Spectral gap of a quantum graph with 14 vertices and 21 wires

The wires are AG, BD, BE, CL, DF, DG, EH, FM, HI, HL, KN of length 1; AB, AC, CI, EI, FI, GJ, GK, HK, IJ, JL of length 2. The Hamiltonian is −d²/dx², with ψ continuous and outgoing slopes that add up to zero at each vertex, so λ₁ = 0. Bound the gap λ₂. Which wire's length matters most?

Bounds are rounded outwards (lower ones down, upper ones up). Percentages and ratios come from the printed bounds.

Cutting FM or KN disconnects the graph, so rearrangement compares it only with an interval of the same length 31 (Nicaise): λ₂ ≥ π²/961 ≥ 0.0102.

From above, take ψ linear on each wire, with A = 0, B = −1, C = −2, D = −1, E = −1, F = −3, G = 2, H = 0, I = −2, J = −1, K = 9, L = −1, M = −4, N = 11.

wire | ℓ | ∫ψ′² | ∫ψ | ∫ψ²
AB | 2 | 1/2 | −1 | 2/3
AC | 2 | 2 | −2 | 8/3
AG | 1 | 4 | 1 | 4/3
BD | 1 | 0 | −1 | 1
BE | 1 | 0 | −1 | 1
CI | 2 | 0 | −4 | 8
CL | 1 | 1 | −3/2 | 7/3
DF | 1 | 4 | −2 | 13/3
DG | 1 | 9 | 1/2 | 1
EH | 1 | 1 | −1/2 | 1/3
EI | 2 | 1/2 | −3 | 14/3
FI | 2 | 1/2 | −5 | 38/3
FM | 1 | 1 | −7/2 | 37/3
GJ | 2 | 9/2 | 1 | 2
GK | 2 | 49/2 | 11 | 206/3
HI | 1 | 4 | −1 | 4/3
HK | 2 | 81/2 | 9 | 54
HL | 1 | 1 | −1/2 | 1/3
IJ | 2 | 1/2 | −3 | 14/3
JL | 2 | 0 | −2 | 2
KN | 1 | 4 | 10 | 301/3
all | 31 | 205/2 | 3/2 | 857/3

With its mean removed, λ₂ ≤ (205/2)/(857/3 − (3/2)²/31) = 38130/106241 ≤ 0.3590.

On all such functions, ∫ψ′² − 0.33∫ψ² has the diagonal (1.45, 2.06, 1.45, 2.67, 2.06, 2.06, 2.34, 2.95, 2.01, 0.84, 1.45, 2.06, 0.89, 0.89) and the off-diagonals −1.055 for ℓ = 1 and −0.61 for ℓ = 2. Of its pivots 1.45, 1.80, 1.16, 2.03, 1.22, 1.42, −0.761, 2.91, 2.97, 1.08, 1.49, 1.51, 0.206, 0.057, one is negative, so these functions' gap exceeds 0.33. The rest of a general ψ vanishes at the vertices, adds its energy without a cross term, and costs at least π²/4. By Cauchy–Schwarz, 1/λ₂ ≤ 1/0.33 + 4/π², so λ₂ ≥ 0.2910. Dividing the wires into equal elements, the same two arguments give:

length | nodes | lower | upper | width/upper | time
1 | 24 | 0.327 | 0.340 | 3.8% | 2 ms
1/2 | 55 | 0.3294 | 0.3322 | 0.84% | 4 ms
1/4 | 117 | 0.32979 | 0.33049 | 0.21% | 10 ms
1/8 | 241 | 0.32989 | 0.33007 | 0.055% | 50 ms

On a wire of length ℓ, a solution of energy k² is fixed by its end values, which allows an exact count. The number of levels below k² is Σ⌊kℓ/π⌋ plus the number of negative Gaussian pivots of the vertex matrix with diagonal Σ cot kℓ and off-diagonals −1/sin kℓ.

Here every kℓ is below π, so only the pivots count.

k | pivots, A to N | count
0.57438 | 2.44, 3.05, 1.87, 3.48, 1.99, 2.38, −2.32, 4.63, 3.93, 1.65, 2.43, 2.32, 0.292, 4.2×10⁻⁵ | 1
0.57439 | 2.44, 3.05, 1.87, 3.48, 1.99, 2.38, −2.32, 4.63, 3.93, 1.65, 2.43, 2.32, 0.292, −1.5×10⁻⁵ | 2

The count alone gives 0.329912 ≤ λ₂ ≤ 0.329924, and its lower bound is 32 times the first one.

Shortening a wire cannot lower λ₂. Here each in turn loses a length of 1/2.

wire | trial ψ at its vertices | new λ₂ ≥ | new λ₂ ≤ | change of midpoint
HK | 0, 9 | 0.37845 | 0.37846 | +15%
GK | 2, 9 | 0.37632 | 0.37633 | +14%
DG | −1, 2 | 0.33928 | 0.33929 | +2.8%
GJ | 2, −1 | 0.33312 | 0.33314 | +0.97%
AC | 0, −2 | 0.33163 | 0.33164 | +0.52%
AG | 0, 2 | 0.33477 | 0.33478 | +1.5%
DF | −1, −3 | 0.33609 | 0.33610 | +1.9%
HI | 0, −2 | 0.34235 | 0.34236 | +3.8%
KN | 9, 11 | 0.38160 | 0.38161 | +16%
AB | 0, −1 | 0.33046 | 0.33047 | +0.17%
CL | −2, −1 | 0.33166 | 0.33167 | +0.53%
EH | −1, 0 | 0.33275 | 0.33276 | +0.86%
EI | −1, −2 | 0.33207 | 0.33208 | +0.65%
FI | −3, −2 | 0.33374 | 0.33375 | +1.2%
FM | −3, −4 | 0.33322 | 0.33323 | +1.0%
HL | 0, −1 | 0.33340 | 0.33341 | +1.1%
IJ | −2, −1 | 0.33210 | 0.33211 | +0.66%
BD | −1, −1 | 0.33033 | 0.33034 | +0.13%
BE | −1, −1 | 0.33038 | 0.33039 | +0.14%
CI | −2, −2 | 0.33238 | 0.33239 | +0.75%
JL | −1, −1 | 0.33075 | 0.33076 | +0.25%

Among these, the largest rise is 16%, for KN.